The three lowest ¹S levels of C⁴⁺, with the repulsion screened at κ = 2

Two electrons move in continuous space around a fixed nucleus of charge 6. In atomic units,
H = p₁²/2 + p₂²/2 − 6/r₁ − 6/r₂ + exp(−2r₁₂)/r₁₂.
The ¹S sector has L = 0, even parity and symmetry in the positions of 1 and 2. Its continuum starts at E∞ = −18, the 1s energy of C⁵⁺. Enclose its lowest levels E₁ ≤ E₂ ≤ E₃, relative to the binding energies Bₖ = E∞ − Eₖ, taking the bound on E₄ from a homotopy.

Bounds and the final ranges are rounded outwards (lower ends down, upper ends up), but Ritz values along the path to the nearest. Gaps, shortfalls and margins come from the printed numbers, unless stated otherwise.

The start. Dropping exp(−2r₁₂)/r₁₂ leaves the hydrogenic H(0), whose lowest ¹S levels are at least −36.000 (1s²), −22.500 (1s2s), −20.000 (1s3s), −19.125 (1s4s), −18.720 (1s5s), −18.500 (1s6s) and −18.368 (1s7s).

The homotopy. H(t) = H(0) + t × exp(−2r₁₂)/r₁₂ increases with t, so a lower bound on a level holds for all later t. Each step picks a t at which level j is still under the known bound ρ on level j + 1, and bounds level j by Temple's inequality, Eⱼ ≥ ⟨H⟩ − σ²/(ρ − ⟨H⟩), for a function of 95 terms with variance σ². It starts from H(0)'s level 5 less a small allowance, and rounds each bound down:
t | known | ⟨H(t)⟩ | σ² | new
1 | E₅ ≥ −18.721 | −19.0762 | 2.72e-4 | E₄ ≥ −19.077
So the index falls from 5 to 4, and that level's Ritz value at t = 1 is −19.076.

The lowest Ritz values along the path, in the homotopy's space of 95 terms:
t | E₁ | E₂ | E₃ | E₄
0 | −36.000 | −22.500 | −20.000 | −19.125
0.25 | −35.432 | −22.383 | −19.969 | −19.112
0.5 | −34.879 | −22.271 | −19.939 | −19.100
0.75 | −34.341 | −22.166 | −19.910 | −19.088
1 | −33.818 | −22.065 | −19.882 | −19.076

Temple and Lehmann. Take the bound on E₄ as ρ = −19.077. No level lies between E₃ and ρ, so (H − E₃)(H + 19.077) ≥ 0. Any ψ with ⟨H⟩ < −19.077 and variance σ² then gives E₃ ≥ ⟨H⟩ − σ²/(−19.077 − ⟨H⟩). Temple's bound uses the third Rayleigh–Ritz function, and Lehmann's the function that maximizes the right-hand side, among
ψ = P(Ω) exp(−6r₁ − 2.2r₂) + P(Ω − 2) exp(−9r₁ − 9r₂) + (1 ↔ 2),
where each P(n) is any polynomial of degree n in r₁, r₂, r₁₂ (absent for n < 0). The table gives the Ritz upper bound, that function's variance, the two lower bounds, and the gap from Lehmann to Ritz.
Ω | terms | Ritz | σ² | Temple | Lehmann | gap/B₃ | seconds
1 | 4 | −3.4 | 575 | – | – | – | 0.02
2 | 11 | −19.77 | 5.19 | −27.3 | −21.2 | 0.76 | 0.04
3 | 23 | −19.880 | 0.0739 | −19.973 | −19.923 | 0.023 | 0.08
4 | 42 | −19.8815 | 0.0167 | −19.903 | −19.8876 | 0.0032 | 0.2
5 | 69 | −19.88161 | 0.00127 | −19.8832 | −19.88233 | 3.8e-4 | 0.4
6 | 106 | −19.88161 | 2.03e-4 | −19.88187 | −19.88173 | 6.4e-5 | 0.9
7 | 154 | −19.8816129 | 4.45e-5 | −19.881669 | −19.881639 | 1.4e-5 | 2
Up to Ω = 1 the Ritz value exceeds −19.077, so no lower bound is given. Interval arithmetic certifies −19.881639 ≤ E₃ ≤ −19.8816129, and the upper bound gives the scale B₃ ≈ 1.882.

A certificate of 10 terms:
ψ = (1 − 3.13r₂ − 0.181r₂r₁₂ + 0.0657r₁₂² + 1.53r₂³) exp(−6r₁ − 2.2r₂) + (0.102 + 0.435r₁₂ − 2.23r₁r₂ + 5.69r₂r₁₂ − 1.5r₁₂²) exp(−9r₁ − 9r₂) + (1 ↔ 2)
has ⟨H⟩ ≈ −19.8788 and σ² ≈ 0.0319. Subtracting 0.0319/0.8018 gives E₃ ≥ −19.919, which is 0.020 B₃ short of the upper bound. Refitting without each term in turn, with unrounded coefficients, multiplies the shortfall by 39, 43, 1.3, 1.2, 60, 1.7, 2.1, 1.5, 2.7, 1.9.

Where the slack in E₃ is. By quadrature, each range of the larger distance holds these shares of the Ritz function's probability and variance:
max(r₁, r₂) | probability at Ω = 6 | σ² at Ω = 3 | σ² at Ω = 6
below 0.08 | < 0.1% | 17.8% | 31.2%
0.08 to 0.4 | 2.1% | 63.8% | 37.6%
0.4 to 2 | 25.0% | 14.9% | 26.8%
2 to 6 | 72.9% | 3.5% | 4.4%
above 6 | < 0.1% | < 0.1% | < 0.1%

Level 2. The lower bound on E₃, rounded down, now serves as ρ = −19.89, with
ψ = P(Ω) exp(−6r₁ − 4.2r₂) + P(Ω − 2) exp(−9r₁ − 9r₂) + (1 ↔ 2).
Ω | terms | Ritz | σ² | Temple | Lehmann | gap/B₂ | seconds
1 | 4 | −20.606 | 42.3 | −80 | −34 | 3.3 | 0.03
2 | 11 | −21.977 | 6.35 | −25.1 | −22.32 | 0.084 | 0.06
3 | 23 | −22.058 | 0.544 | −22.31 | −22.081 | 0.0057 | 0.1
4 | 42 | −22.0647 | 0.0305 | −22.079 | −22.0667 | 4.9e-4 | 0.3
5 | 69 | −22.064974 | 0.00200 | −22.06590 | −22.06524 | 6.5e-5 | 0.6
6 | 106 | −22.0649826 | 2.06e-4 | −22.065078 | −22.065032 | 1.2e-5 | 2
7 | 154 | −22.0649829 | 6.05e-5 | −22.065011 | −22.064997 | 3.5e-6 | 3
At Ω = 2, by the unrounded values, Lehmann gives up about 0.071 in ⟨H⟩ to cut σ² from 6.35 to 0.828. So −22.064997 ≤ E₂ ≤ −22.0649829, and the upper bound gives the scale B₂ ≈ 4.065.

A certificate of 9 terms:
ψ = (r₂ + 0.2r₁₂ − 3r₂² − 0.16r₁r₂ − 0.48r₂r₁₂ − 1.1r₂⁴) exp(−6r₁ − 4.2r₂) + (0.42 + 1.9r₂ − 0.33r₁₂²) exp(−9r₁ − 9r₂) + (1 ↔ 2)
has ⟨H⟩ ≈ −22.0512 and σ² ≈ 0.212. Subtracting 0.212/2.1612 gives E₂ ≥ −22.150, which is 0.021 B₂ short of the upper bound. Refitted without each term in turn, the shortfall grows by factors of 11, 4.8, 11, 1.7, 3.1, 3.6, 29, 11, 1.3.

What mattered for E₂. With the space at Ω = 6 restricted in one way at a time, the unrounded bounds lie this far from the unrounded Ritz value at Ω = 7, in units of B₂:
restriction | terms | Ritz above | Lehmann below
full space | 106 | 7.2e-8 | 1.2e-5
without exp(−9r₁ − 9r₂) | 84 | 1.0e-6 | 1.8e-4
no r₁₂ in P | 37 | 9.5e-4 | 0.026
even powers of r₁₂ in P | 64 | 1.3e-4 | 0.022
P linear in r₁₂ | 64 | 4.8e-5 | 0.0046
P quadratic in r₁₂ | 83 | 2.7e-6 | 3.5e-4

Level 1. The lower bound on E₂, rounded down, now serves as ρ = −22.1, with
ψ = P(Ω) exp(−6r₁ − 6r₂) + P(Ω − 2) exp(−13r₁ − 13r₂) + (1 ↔ 2).
Ω | terms | Ritz | σ² | Temple | Lehmann | gap/B₁ | seconds
0 | 1 | −33.694 | 9.03 | −34.48 | −34.48 | 0.050 | 0.01
1 | 3 | −33.809 | 1.58 | −33.95 | −33.881 | 0.0046 | 0.02
2 | 8 | −33.8177 | 0.242 | −33.839 | −33.829 | 7.1e-4 | 0.05
3 | 16 | −33.81829 | 0.0567 | −33.8232 | −33.8212 | 1.8e-4 | 0.1
5 | 47 | −33.818424 | 0.00173 | −33.81858 | −33.818518 | 5.9e-6 | 0.4
7 | 104 | −33.81842733 | 6.20e-5 | −33.8184327 | −33.8184304 | 1.9e-7 | 2
So −33.8184304 ≤ E₁ ≤ −33.81842733, and the upper bound gives the scale B₁ ≈ 15.82.

A certificate of 8 terms:
ψ = (1 + 0.33r₂ + 0.42r₁₂ − 0.44r₁r₂ + 0.5r₂r₁₂ − 0.56r₁₂² + 0.19r₁₂³) exp(−6r₁ − 6r₂) + (−27r₁r₂²) exp(−13r₁ − 13r₂) + (1 ↔ 2)
has ⟨H⟩ ≈ −33.8142 and σ² ≈ 0.184. Subtracting 0.184/11.7142 gives E₁ ≥ −33.830, which is 7.3e-4 B₁ short of the upper bound. Refitted without each term in turn, the shortfall grows by factors of 470, 2.4, 13, 1.8, 1.6, 3.2, 1.3, 1.8.

Uncertified moments of three trial functions for E₁, where a cusp is the mean logarithmic slope of ψ at contact:
function | Ritz, Ω = 2 | Lehmann, Ω = 2 | Ritz, Ω = 7
⟨r₁⟩ = ⟨r₂⟩ | 0.2643 | 0.2656 | 0.2643
⟨r₁₂⟩ | 0.3908 | 0.3922 | 0.3907
⟨1/r₁₂⟩ | 3.476 | 3.462 | 3.475
cusp in r₁ (Kato's value: −6) | −5.982 | −6.003 | −6.000
cusp in r₁₂ (Kato's value: 0.5) | 0.381 | 0.444 | 0.498

What the starting level buys:
start at t = 0 | steps in t | E₄ ≥ | margin over E₃'s upper bound, in B₃
E₄ ≥ −19.125 | none | −19.125 | 0.40
E₅ ≥ −18.721 | 1 | −19.077 | 0.43
E₆ ≥ −18.5 | 1, 1 | −19.077 | 0.43
E₇ ≥ −18.368 | 1, 1, 1 | −19.077 | 0.43

What follows. One unit of energy is about 27.211 eV, and the approximate values come from the lower ends. The last 2 columns show how far each lower bound falls short of the best upper one, divided by that level's scale.
k | Bₖ | ≈ Bₖ in eV | H(0) | Lehmann
1 | 15.81842733 to 15.81843040 | 430 | 0.14 | 1.9e-7
2 | 4.0649829 to 4.0649970 | 111 | 0.11 | 3.5e-6
3 | 1.8816129 to 1.8816390 | 51.2 | 0.063 | 1.4e-5
The fourth ¹S level is bound by at most 1.1.